Heat-bath dynamics of the 5-state Potts chain

Each site of an infinite chain has one of the colours a, b, c, d, e. A configuration's weight has a factor 1/2 for each pair of equal neighbours. At rate 1 each site is redrawn given all the others. Bound the generator's gap Δ in equilibrium.

All bounds are rounded outwards (lower ones down, upper ones up). The percentage width comes from the printed bounds, as does the percentage after “at least”, which is rounded down.

Minus the generator is H = Σhᵢ, with projectors hᵢ = 1 − (conditional average over site i). In each context, with a dot for that site, the odds of a:b:c:d:e are
1:4:4:4:4 in a·a
1:1:2:2:2 in a·b b·a
1:2:1:2:2 in a·c c·a
1:2:2:1:2 in a·d d·a
1:2:2:2:1 in a·e e·a
4:1:4:4:4 in b·b
2:1:1:2:2 in b·c c·b
2:1:2:1:2 in b·d d·b
2:1:2:2:1 in b·e e·b
4:4:1:4:4 in c·c
2:2:1:1:2 in c·d d·c
2:2:1:2:1 in c·e e·c
4:4:4:1:4 in d·d
2:2:2:1:1 in d·e e·d
4:4:4:4:1 in e·e

Path coupling gives Δ ≥ κ if a one-site difference between two copies always heals faster, by κ, than it spreads. The difference heals at rate 1, and spreads at the total variation by which it shifts a neighbour's law. When the site beyond is a, b, c, d, e, that is:
difference | either side | worst total
a/b | 15/136, 15/136, 1/8, 1/8, 1/8 | 1/4
a/c | 15/136, 1/8, 15/136, 1/8, 1/8 | 1/4
a/d | 15/136, 1/8, 1/8, 15/136, 1/8 | 1/4
a/e | 15/136, 1/8, 1/8, 1/8, 15/136 | 1/4
b/c | 1/8, 15/136, 15/136, 1/8, 1/8 | 1/4
b/d | 1/8, 15/136, 1/8, 15/136, 1/8 | 1/4
b/e | 1/8, 15/136, 1/8, 1/8, 15/136 | 1/4
c/d | 1/8, 1/8, 15/136, 15/136, 1/8 | 1/4
c/e | 1/8, 1/8, 15/136, 1/8, 15/136 | 1/4
d/e | 1/8, 1/8, 1/8, 15/136, 15/136 | 1/4
So κ = 1 − 1/4 = 3/4.

H² is H plus anticommutators, and only nearby ones can be negative. They obey {hᵢ,hⱼ} ≥ −c(hᵢ + hⱼ), with c the largest canonical correlation below 1 between the two sites, given the rest. The leading cases, one for each nonzero value:
context | joint weights | c²
a··a | [[1,4,4,4,4], [4,4,8,8,8], [4,8,4,8,8], [4,8,8,4,8], [4,8,8,8,4]] | (18496x − 81)(64x − 1)³ = 0, x = 1/64
So c ≤ 1/8: H² ≥ (1 − 2c)H gives Δ ≥ 3/4.

The transfer matrix on a, b, c, d, e is [[1,2,2,2,2], [2,1,2,2,2], [2,2,1,2,2], [2,2,2,1,2], [2,2,2,2,1]]/2. From (2x + 1)⁴(2x − 9) = 0 its top eigenvalue is 9/2, with eigenvector (1, 1, 1, 1, 1). So P(a) = 1/5, P(b) = 1/5, P(c) = 1/5, P(d) = 1/5, P(e) = 1/5.

Upper bounds. A test function Σₓe^(ikx)uₓ gives Δ ≤ f/S, its Dirichlet form over its variance, per site. Below, [w] is 1 where the string w occurs and 0 elsewhere. S is the Fourier sum of the covariances at all distances. The best few distinct bounds from each length of string, with k the best multiple of π/2 or π/3 for each u:
u | mean | covariance at distance 0, 1, … | k | S | f | Δ ≤
[a] | 1/5 | 4/25, −4/225, 4/2025 | π | 1/5 | 358/2295 | 358/459
[aa] | 1/45 | 44/2025, 4/2025, −4/18225 | 0 | 256/10125 | 302/6885 | 1.74
[ab] | 2/45 | 86/2025, −4/2025, 4/18225 | π | 19/405 | 478/6885 | 478/323
Optimizing u on 2, 3, 4 sites (20, 100, 500 parameters, 2 s) gives Δ ≤ 358/459, 0.7796, 0.7796 at k = π.

Lower bounds. Let εₘ be the least nonzero level of m consecutive terms with the worst fixed boundary. Terms more than 1 apart commute, so their products are ≥ 0, and ‖h‖ ≤ 1. Squaring the block and adding its translates, as Knabe did, then gives Δ ≥ (mεₘ − 1)/(m − 1). A semidefinite program also finds a γ for which H² − γH splits into positive m-term pieces and positive distant products, so Δ ≥ γ.
m | largest matrix | εₘ ≥ | that boundary | Knabe | unknowns in the program | γ | seconds
2 | 25 | 7/8 | a…a | 3/4 | 250 | 0.769 | 0.2
3 | 125 | 0.8349 | a…a | 0.752 | – | not run | 0.2

So 0.769 ≤ Δ ≤ 0.7796, a width of 1.4% of the upper bound. The level ε₃ exceeds Δ by at least 7.0%.